A conformal image of the disc, of degree 4

The region is the image of |z| < 1 under f = z + 3z²/8 + z³/6 + z⁴/16. Bound the lowest eigenvalue λ of the continuum −∇² with a hard wall.

Bounds are rounded outwards (lower ones down, upper ones up). Gaps and percentages come from the printed bounds.

Here f′ = 1 + 3z/4 + z²/2 + z³/4. As (1 − z)f′ = 1 − z/4 − z²/4 − z³/4 − z⁴/4 has a positive real part, f is close-to-convex and so one-to-one (Kaplan). Pulled back to the disc, with z = r exp(iθ), the problem is −∇²ψ = λ|f′|²ψ. The area is π(1 + 9/32 + 1/12 + 1/64) ≤ 1.38021π, so with j = 2.4048255…, Faber–Krahn gives λ ≥ j²/1.38021 ≥ 4.190. The trial state 1 − r² gives λ ≤ 1/(1/6 + 3/128 + 1/240 + 1/1920) ≤ 5.134. The torsion function solves −∇²w₁ = |f′|² term by term:

source | term of w₁ | ∫source×w₁/π
1 | (1 − r²)/4 | 593/3840
9r²/16 | 9(1 − r⁴)/256 | 0.029736
r⁴/4 | (1 − r⁶)/144 | 0.006716
r⁶/16 | (1 − r⁸)/1024 | 0.001018
3r/2 × cos θ | 3(r − r³)/16 × cos θ | 39/1280
3r³/4 × cos θ | (r − r⁵)/32 × cos θ | 0.007747
r⁵/4 × cos θ | (r − r⁷)/192 × cos θ | 0.001567
r² × cos 2θ | (r² − r⁴)/12 × cos 2θ | 0.004253
3r⁴/8 × cos 2θ | 3(r² − r⁶)/256 × cos 2θ | 0.000964
r³/2 × cos 3θ | (r³ − r⁵)/32 × cos 3θ | 1/2560

The last column adds up to m₁ ≤ 0.23729. The disc with the same torsional rigidity πm₁ has a lower level (Kohler-Jobin), so λ ≥ j²/√(8m₁) ≥ 4.1974. Iterate −∇²wₙ₊₁ = |f′|²wₙ exactly, with mₙ = ∫|f′|²wₙ/π and m₀ = area/π. Then wₙ has the energy m₂ₙ₋₁/m₂ₙ, an upper bound, and the variance m₂ₙ₋₂/m₂ₙ − (m₂ₙ₋₁/m₂ₙ)². From below, Payne–Rayner's (∫ψ)² ≥ (4π/λ)∫ψ² gives λ²ⁿ⁺¹ ≥ 4/m₂ₙ, and Temple can use λ₂ ≥ 8.38, twice Faber–Krahn's bound (Krahn–Szegő).

n | m₂ₙ₋₁ | m₂ₙ | variance | Payne–Rayner | Temple | upper | Temple's gap/upper | time so far
1 | 0.23728971 | 0.054431321 | 6.352 | 4.1886 | 2.779 | 4.360 | 36% | 2 ms
2 | 0.012878152 | 0.0030621351 | 0.088 | 4.1995 | 4.184 | 4.206 | 0.52% | 10 ms
3 | 0.00072875881 | 0.00017346652 | 0.00294 | 4.2001 | 4.20044 | 4.20115 | 0.017% | 30 ms

The best mixtures of the first two, three and four iterates put λ in [4.1916, 4.2017], [4.200963, 4.200988] and [4.200986, 4.200987]. Against the last upper bound, Faber–Krahn is 0.26% too low, and Kohler-Jobin 0.085%.